The spin population of P in PCl⁺ from energy bounds alone

PCl⁺ has a bond of 1.92 Å, with z pointing from P to Cl. Ĥ is the Coulomb Hamiltonian of 11 electrons (20 more are frozen) in 8 orbitals: 7σ² 8σ² 9σ² 3π⁴ 4π¹ of Hartree–Fock (ROHF) in cc-pVTZ, and the 2 virtual combinations closest to the STO-3G space. Its rounded integrals define a finite-basis problem, not the continuum one. Energies are in mEh, with totals counted from E(ROHF) = −799.932 Eh. The spin-averaged Fock levels are 7σ −1429 (82% on Cl), 8σ −1034 (61% on P), 9σ −787 (56% on P), 3π −782/−773, 4π −433/−234 and 10σ 17 (65% on P). Percentages are uncertified weights of orbitals on atoms and, below, of vectors in excitations i → a of the ROHF determinant (only the largest are listed).

ψ is the lowest of 252 ²B₁ states (in C₂v), and A is the spin population of P, n↑ − n↓ on that atom for the largest S_z. Operators are projected on these states. Atomic orbitals are the valence STO-3G functions, projected on the active orbitals and Löwdin-orthogonalized. Enclose ⟨A⟩ in ψ from the concavity of the lowest energy of Ĥ + λA, using a sharp floor under the second level and these trial states, found anew at each λ in fixed orbitals: Ritz vectors in the Hartree–Fock determinant's Krylov spaces. Bounds are rounded outwards. Widths are taken from the printed bounds; other table entries, intermediate steps and diagnostics use unrounded values.

As exceptions, the worked example's bounds on ⟨A⟩, its δ, each λ* and ratios quoted in the text come from the printed numbers. The Ritz bound U is rounded up, and Temple's L down.

The ROHF value is 0.916. A's spectrum lies between A₋ = −2 and A₊ = 3. With ψ as a trial state, the lowest ²B₁ level of Ĥ + λ(A − 0.92) obeys E₀(λ) ≤ E₀(0) + λ(⟨A⟩ − 0.92). So ⟨A⟩ is enclosed by a Ritz bound U ≥ E₀(0) and Temple's L = E − σ²/(β − E) ≤ E₀(±λ), where E and σ are a trial state's mean energy and spread. β is the second level (at λ = 0, 90% 3π → 4π) rounded down, and is proved by an untimed Cholesky factorization after lifting the lowest state. λ is in mEh.

Krylov 6 (6 functions) has U = −43.71. At λ = 50, L = −46.098 − 30.927²/(142 + 46.098) ≈ −51.19, so ⟨A⟩ ≥ 0.92 + (−51.19 + 43.71)/50 ≈ 0.77. At λ = −50, L = −46.548 − 30.175²/(168 + 46.548) ≈ −50.80, so ⟨A⟩ ≤ 0.92 + (−43.71 + 50.80)/50 ≈ 1.07.
λ | E | σ | β | L | ⟨A⟩
−200 | −75.95 | 49.2 | 131 | −87.63 | ≤ 1.14
−100 | −53.56 | 39.1 | 159 | −60.77 | ≤ 1.10
−50 | −46.55 | 30.2 | 168 | −50.80 | ≤ 1.07
−20 | −44.29 | 24.6 | 169 | −47.12 | ≤ 1.10
−10 | −43.91 | 23.4 | 168 | −46.49 | ≤ 1.20
0 | −43.72 | 22.8 | 166 | −46.19 | –
10 | −43.74 | 22.9 | 163 | −46.27 | ≥ 0.66
20 | −43.97 | 23.8 | 159 | −46.76 | ≥ 0.76
50 | −46.10 | 30.9 | 142 | −51.19 | ≥ 0.77
100 | −55.70 | 50.0 | 103 | −71.49 | ≥ 0.64
200 | −103.02 | 77.7 | 11 | −155.92 | ≥ 0.35

Summed over excited states, the uncertified curvature −E₀″(0) is χ = 2×0.406²/211 (90% 3π → 4π) + 2×0.211²/275 (82% 3π → 4π) + 2×0.295²/457 (91% 9σ → 10σ) + … ≈ 0.00239. If the uncertainty δ = U − L(0) = 2.48 and χ stayed constant, ±λ would give a width of 2δ/λ + χλ, which is least, 0.22, at λ* = √(4.96/0.00239) ≈ 46. Of the actual 0.30, rounding aside, about 51% comes from the errors of L, 41% from curvature and the rest from the error of U. Upper bounds E cannot replace L: doing so at λ = ±2 would claim [0.92665, 0.93072], and miss the true 0.93155.

For each trial space, trying round λ in a range set by λ*, the excitation gap and A's spread, and with the width in units of 0.0156, the distance from ROHF's 0.9160 to the uncertified true 0.9316:
trial | dimension | ms each | δ | λ* | best λ tried | lower | upper | width
ROHF | 1 | <0.1 | 290 | 490 | 100, −200 | A₋ | A₊ | 320
Krylov 2 | 2 | 0.6 | 51 | 210 | 100, −200 | −0.1 | 1.6 | 110
Krylov 4 | 4 | 1 | 6.4 | 73 | ±50 | 0.68 | 1.15 | 30
Krylov 6 | 6 | 2 | 2.5 | 46 | ±50 | 0.77 | 1.07 | 19
Krylov 8 | 8 | 3 | 0.41 | 19 | ±20 | 0.885 | 0.979 | 6.0
Krylov 12 | 12 | 3 | 0.011 | 3.0 | ±2 | 0.923 | 0.940 | 1.1
Krylov 16 | 16 | 4 | 0.00076 | 0.80 | ±1 | 0.9296 | 0.9336 | 0.26

From Krylov 6 to Krylov 16, δ shrinks 3300-fold and the width 75-fold. The ROHF value, 0.91599, is first excluded by Krylov 12, and Krylov 16 proves that correlation in this space raises ⟨A⟩ by 0.0136 to 0.0177. ⟨A⟩ is positive, as Krylov 4 is the first to prove. Of the uncertified shift, 0.0156, changes of spin occupation (chiefly 3π +0.005, 4π −0.007 and 10σ +0.002) supply −0.0053. The other 0.0209 is off-diagonal, A_pq times the spin density matrix, with its largest terms from 3π–4π (2×0.330×0.0364 ≈ 0.024), 3π–4π (2×0.277×(−0.0341) ≈ −0.019) and 8σ–10σ (2×0.189×0.0256 ≈ 0.0097).

Varying P–Cl, with new orbitals but λ kept near its best value above, Krylov 16 gives:
P–Cl | ROHF value | β − U | δ | λ | lower | upper
1.70 Å | 0.874 | 278 | 6.7×10⁻⁵ | ±0.5 | 0.8812 | 0.8826
1.92 Å | 0.916 | 210 | 0.00076 | ±1 | 0.9296 | 0.9336
2.20 Å | 0.955 | 140 | 0.0071 | ±2 | 0.986 | 1.000
2.60 Å | 0.986 | 67 | 0.63 | ±5 | 0.97 | 1.25
3.10 Å | 0.998 | 22 | 4.6 | ±5 | 0.5 | 2.5

So ⟨A⟩ rises at each step up to 2.20 Å.